Casimir bounds for a Heisenberg magnet on a bow tie

Site i has spin sᵢ and spin vector Sᵢ (ħ = 1). Enclose the lowest eigenvalue E₀ of
  (a) H = S₁·S₂ + 4S₁·S₃ + 4S₂·S₃ + 4S₃·S₄ + 4S₃·S₅ + S₄·S₅, with all spins 1/2
  (b) H = 5S₁·S₂ + S₁·S₃ + S₂·S₃ + S₃·S₄ + S₃·S₅ + 5S₄·S₅, with all spins 1/2
  (c) H = 2S₁·S₂ + S₁·S₃ + S₂·S₃ + S₃·S₄ + S₃·S₅ + 2S₄·S₅, with all spins 1/2
  (d) H = 2S₁·S₂ + 2S₁·S₃ + S₂·S₃ + S₃·S₄ + 2S₃·S₅ + 2S₄·S₅, with spin 2 on sites 1, 2, 4 and 5; 1 on site 3

(a) Giving each term its own lowest eigenvalue, E₀ ≥ −27/2. Larger blocks can do better, and the addition of angular momenta solves some of them.

If the spins of two groups of sites add up to p ≥ q, the scalar product of their spin vectors is at least −q(p + 1). Allowing stars (a site with some of its neighbours), write H as the sum of the left sides in
  (1/2)S₁·(S₂ + S₃) ≥ −(1/2)·(1/2)·2 = −1/2
  (1/2)S₂·(S₁ + S₃) ≥ −1/2
  (7/2)S₃·(S₁ + S₂ + S₄ + S₅) ≥ −(7/2)·(1/2)·3 = −21/4
  (1/2)S₄·(S₃ + S₅) ≥ −1/2
  (1/2)S₅·(S₃ + S₄) ≥ −1/2
The shared terms add up: 1/2 + 1/2 = 1 for S₁·S₂, S₄·S₅; 1/2 + 7/2 = 4 for S₁·S₃, S₂·S₃; 7/2 + 1/2 = 4 for S₃·S₄, S₃·S₅. So E₀ ≥ −29/4 = −7.25.

Over all pairs of a group with total spin S, Σ Sᵢ·Sⱼ = [S(S+1) − Σ sᵢ(sᵢ+1)]/2. Allowing fully connected groups, write H as the sum of the left sides in
  3S₃·(S₁ + S₂ + S₄ + S₅) ≥ −3·(1/2)·3 = −9/2
  S₁·S₂ + S₁·S₃ + S₂·S₃ ≥ (3/4 − 3·(3/4))/2 = −3/4
  S₃·S₄ + S₃·S₅ + S₄·S₅ ≥ −3/4
Here 3 + 1 = 4 for S₁·S₃, S₂·S₃, S₃·S₄, S₃·S₅. So E₀ ≥ −6.

For an upper bound, take the state with
  S₁ + S₂ + S₄ + S₅ (spin 2) and S₃ coupled to spin 3/2 up, with scalar product −3/2 and ⟨S₁ᶻ⟩ = ⟨S₂ᶻ⟩ = ⟨S₄ᶻ⟩ = ⟨S₅ᶻ⟩ = 9/20, ⟨S₃ᶻ⟩ = −3/10
In a group of sites at its largest spin p, Sᵢ acts as sᵢ/p times the group's spin, and an inner bond gives sᵢsⱼ. The moments follow from a rule: if spins p and q are coupled to total spin S with Sᶻ = S, the first has the mean z component [S(S+1) + p(p+1) − q(q+1)]/(2S + 2). This gives ⟨H⟩ = 1/4 + 4·(−3/8) + 4·(−3/8) + 4·(−3/8) + 4·(−3/8) + 1/4 = −11/2 = −5.5.

Hence −6 ≤ E₀ ≤ −5.5, a gap of 9.1% of the trial energy's depth below the spectrum's mean (at 0). Numerically (uncertified) E₀ ≈ −5.5000, so the lower bound has all of the slack.

(b) Term by term, E₀ ≥ −21/2.

Allowing stars, write H as the sum of the left sides in
  3S₁·S₂ ≥ −3·(1/2)·(3/2) = −9/4
  3S₄·S₅ ≥ −9/4
  S₁·(S₂ + S₃) ≥ −(1/2)·2 = −1
  S₂·(S₁ + S₃) ≥ −1
  S₄·(S₃ + S₅) ≥ −1
  S₅·(S₃ + S₄) ≥ −1
Here 3 + 1 + 1 = 5 for S₁·S₂, S₄·S₅. So E₀ ≥ −17/2 = −8.5.

Allowing fully connected groups, write H as the sum of the left sides in
  4S₁·S₂ ≥ −4·(1/2)·(3/2) = −3
  4S₄·S₅ ≥ −3
  S₁·S₂ + S₁·S₃ + S₂·S₃ ≥ −3/4
  S₃·S₄ + S₃·S₅ + S₄·S₅ ≥ −3/4
Here 4 + 1 = 5 for S₁·S₂, S₄·S₅. So E₀ ≥ −15/2 = −7.5.

For an upper bound, take the state with
  the singlets S₁·S₂ = S₄·S₅ = −3/4
  S₃ᶻ = 1/2
A bond between separate factors of the state gives ⟨Sᵢᶻ⟩⟨Sⱼᶻ⟩. This gives ⟨H⟩ = 5·(−3/4) + 5·(−3/4) = −15/2 = −7.5. The bounds meet, so E₀ = −15/2 = −7.5.

(c) Term by term, E₀ ≥ −6.

Allowing stars, write H as the sum of the left sides in
  S₁·(S₂ + S₃) ≥ −1
  S₂·(S₁ + S₃) ≥ −1
  S₄·(S₃ + S₅) ≥ −1
  S₅·(S₃ + S₄) ≥ −1
Here 1 + 1 = 2 for S₁·S₂, S₄·S₅. So E₀ ≥ −4.

Allowing fully connected groups, write H as the sum of the left sides in
  S₁·S₂ ≥ −(1/2)·(3/2) = −3/4
  S₄·S₅ ≥ −3/4
  S₁·S₂ + S₁·S₃ + S₂·S₃ ≥ −3/4
  S₃·S₄ + S₃·S₅ + S₄·S₅ ≥ −3/4
Here 1 + 1 = 2 for S₁·S₂, S₄·S₅. So E₀ ≥ −3.

For an upper bound, take the state with
  the singlets S₁·S₂ = S₄·S₅ = −3/4
  S₃ᶻ = 1/2
This gives ⟨H⟩ = 2·(−3/4) + 2·(−3/4) = −3. The bounds meet, so E₀ = −3.

(d) Term by term, E₀ ≥ −42.

Allowing stars, write H as the sum of the left sides in
  (3/2)S₁·(S₂ + S₃) ≥ −(3/2)·2·4 = −12
  (1/2)S₂·(S₁ + S₃) ≥ −(1/2)·2·4 = −4
  (1/2)S₃·(S₁ + S₂ + S₄ + S₅) ≥ −(1/2)·1·9 = −9/2
  (1/2)S₄·(S₃ + S₅) ≥ −4
  (3/2)S₅·(S₃ + S₄) ≥ −12
Here 3/2 + 1/2 = 2 for S₁·S₂, S₁·S₃; 1/2 + 1/2 = 1 for S₂·S₃, S₃·S₄; 1/2 + 3/2 = 2 for S₃·S₅, S₄·S₅. So E₀ ≥ −73/2 = −36.5.

Allowing fully connected groups, write H as the sum of the left sides in
  S₁·(S₂ + S₃) ≥ −2·4 = −8
  S₅·(S₃ + S₄) ≥ −8
  S₁·S₂ + S₁·S₃ + S₂·S₃ ≥ (0 − 2·6 − 2)/2 = −7
  S₃·S₄ + S₃·S₅ + S₄·S₅ ≥ (0 − 2 − 2·6)/2 = −7
Here 1 + 1 = 2 for S₁·S₂, S₁·S₃, S₃·S₅, S₄·S₅. So E₀ ≥ −30.

For an upper bound, take the state with
  S₁ and S₂ + S₃ (spin 3) coupled to spin 1 up, with scalar product −8 and ⟨S₁ᶻ⟩ = −1, ⟨S₂ᶻ⟩ = 4/3, ⟨S₃ᶻ⟩ = 2/3
  the singlet S₄·S₅ = −6
This gives ⟨H⟩ = 2·(−16/3) + 2·(−8/3) + 2 + 2·(−6) = −26.

Hence −30 ≤ E₀ ≤ −26, a gap of 15% of the trial energy's depth below the spectrum's mean (at 0). Numerically E₀ ≈ −27.5952, so the lower bound has 60% of the slack.